Magnetization curves of an Ising model on the spinel cation lattice, with J₁ and J₂

The infinite spinel cation lattice has sites (1,1,−3), (3,−1,−1) of type A and (0,0,0), (2,2,0), (2,0,2), (0,2,2) of type B, repeated with periods (4,4,0), (4,0,4) and (0,4,4), with metric R² = x² + y² + z². Each site has a spin σ = ±1, and H = Σ J σᵢσⱼ, counting each pair once, with couplings labelled by symmetry class.

class | R² | example | pairs per site
1 | 8 | (0,0,0) to (2,2,0), B–B | 2
2 | 11 | (−3,1,1) to (0,0,0), A–B | 4

Bound the least energy per site E₀ at each magnetization M from 0 to 1, for (J₁, J₂) = (5, −1) and (4, 1).

With spatial averages M = ⟨σ⟩ and C = ⟨σᵢσⱼ⟩, the energy per site is E = 2J₁C₁ + 4J₂C₂. An inequality that holds in every state of a small cluster can be averaged over all the cluster's symmetry images. That makes it a linear constraint on these moments in any configuration, periodic or not. Below, a, b, c, … are the values on a cluster's sites, in order, and brackets give the classes of their pairs. Coexisting domains of two structures attain the chord between their points (M, E). Kanamori's method proves a chord to be E₀ by writing E minus the chord as a sum of nonnegative terms. Overall M = (M_A + 2M_B)/3.

For (5, −1), E = 10C₁ − 4C₂. A search of periodic cells suggests these structures, with moments (M_A, M_B, C₁, C₂):
I: σ = +1 only where 5x + 3y + z ≡ 0, 5, 11, 16 mod 24 (18-site cell); (−1/3, 0, −1/3, 2/9); M = −1/9, E = −38/9
II: σ = −1 only at (0,2,−6), (0,−2,−2), (3,−1,−1), (−6,2,0), (2,2,0), (5,1,1), (2,0,2), (0,4,4), with periods (4,0,4), (0,8,0), (−4,4,8) (18-site cell); (1/3, 0, −1/3, 2/9); M = 1/9, E = −38/9
III: σ = −1 only where x − y − z ≡ 4 mod 8 (6-site cell); (1, 1/2, 0, 1/2); M = 2/3, E = −2
IV: σ = +1 everywhere; (1, 1, 1, 1); M = 1, E = 6

On the triangle a (0,0,0), b (−3,1,1), c (0,2,2) [types BAB; ac in class 1; ab, bc in 2], ⟨(a−b+c)²⟩ = 3 + 2C₁ − 4C₂ ≥ 1, as the sum is odd, so L₁ = 1 + C₁ − 2C₂ ≥ 0.
On the equilateral triangle a (0,0,0), b (2,2,0), c (2,0,2) [types BBB; all pairs in class 1], (a+b+c)² ≥ 1 gives L₂ = 1 + 3C₁ ≥ 0.
Chord I–II is not proved: E + 14/3 = 2L₁ + (8/3)L₂ ≥ 0 falls 4/9 short.
On the regular tetrahedron a (0,0,0), b (2,2,0), c (2,0,2), d (0,2,2) [types BBBB; all pairs in class 1], ⟨(a+b+c+d−1)²⟩ = 5 − 8M_B + 12C₁ ≥ 1, so L₃ = 1 − 2M_B + 3C₁ ≥ 0.
On a (3,−1,−1), b (0,0,0), c (2,2,0), d (2,0,2), e (0,2,2) [types ABBBB], add these lines, whose means follow the arrows:
  −a → −M_A
  −e → −M_B
  bc + bd + be + cd + ce + de → 6C₁
  −(ab + ac + ad) → −3C₂
Over 2⁵ states the least sum is −3, so L₄ = 3 − M_A − M_B + 6C₁ − 3C₂ ≥ 0.
Chord II–III is exact, as E − (4M − 14/3) = (2/3)L₃ + (4/3)L₄ ≥ 0.
On (0,0,0), (2,2,0) [types BB; in class 1], L₅ = ⟨(1−a)(1−b)⟩ = 1 − 2M_B + C₁ ≥ 0.
Chord III–IV is exact, as E − (24M − 18) = 2L₁ + 8L₅ + 8(1 − M_A) ≥ 0.

So in a field, with energy E − hM, M = 2/3 for 4 < h < 24 and M = 1 for h > 24. This leaves out the structures next to an unproved chord. A linear program at fixed M also bounds E₀, starting from the range that the one-site moments leave each term alone (Fréchet's inequalities). The table gives its bound at the M of II and III as larger clusters are admitted, and the worst gap there, relative to the 14/3 by which III beats a random arrangement with the same M, which has E = 8/3.

M | 1/9 | 2/3 | gap
each term alone (Fréchet) | −38/3 | −2 | 181%
plus L on ≤ 3 sites | −14/3 | −2 | 9.5%
plus L on ≤ 4 sites | −14/3 | −2 | 9.5%
plus L on ≤ 5 sites | −38/9 | −2 | 0

For (4, 1), E = 8C₁ + 4C₂. The candidates are:
V: σ = +1 only at (2,0,−6), (3,−1,−1), (−2,−2,0), (0,0,0), (5,1,1), (−6,0,2), (0,2,2), (0,0,8), with periods (4,0,4), (0,8,0), (−4,4,8) (18-site cell); (−1/3, 0, −1/3, −2/9); M = −1/9, E = −32/9
VI: σ = −1 only at (2,0,−6), (3,−1,−1), (−2,−2,0), (0,0,0), (5,1,1), (−6,0,2), (0,2,2), (0,0,8), with periods (4,0,4), (0,8,0), (−4,4,8) (18-site cell); (1/3, 0, −1/3, −2/9); M = 1/9, E = −32/9
VII: σ = −1 only where z ≡ 2 mod 4 (6-site cell); (1, 0, −1/3, 0); M = 1/3, E = −8/3
III: M = 2/3, E = 2
IV: M = 1, E = 12

On a cluster of 18 sites, optimized weights (not listed), checked on all 2¹⁸ states, give L₆ = 23 + 37C₁ + 36C₂ ≥ 0.
Chord V–VI is not proved: E + 104/27 = (35/27)L₂ + (1/9)L₆ ≥ 0 falls 8/27 short.
On the sites of L₃, ⟨(a+b+c+d+1)²⟩ = 5 + 8M_B + 12C₁ ≥ 1, so L₇ = 1 + 2M_B + 3C₁ ≥ 0.
On the tetrahedron a (3,−1,−1), b (0,0,0), c (2,2,0), d (2,0,2) [types ABBB; bc, bd, cd in 1; ab, ac, ad in 2], ⟨(a+b+c+d−1)²⟩ = 5 − 2M_A − 6M_B + 6C₁ + 6C₂ ≥ 1, so L₈ = 2 − M_A − 3M_B + 3C₁ + 3C₂ ≥ 0.
Chord VI–VII is exact, as E − (4M − 4) = (1/3)L₃ + L₇ + (4/3)L₈ ≥ 0.
On (0,0,0), (−3,1,1) [types BA; in class 2], L₉ = ⟨(1−a)(1−b)⟩ = 1 − M_A − M_B + C₂ ≥ 0.
Chord VII–III is exact, as E − (14M − 22/3) = (8/3)L₃ + 4L₉ + (2/3)(1 − M_A) ≥ 0.
Chord III–IV is exact, as E − (30M − 18) = 3L₁ + 5L₅ + 10L₉ ≥ 0.
So M = 1/3 for 4 < h < 14, M = 2/3 for 14 < h < 30 and M = 1 for h > 30. This leaves out the structures next to an unproved chord.

The searches whose results were kept took 2 s.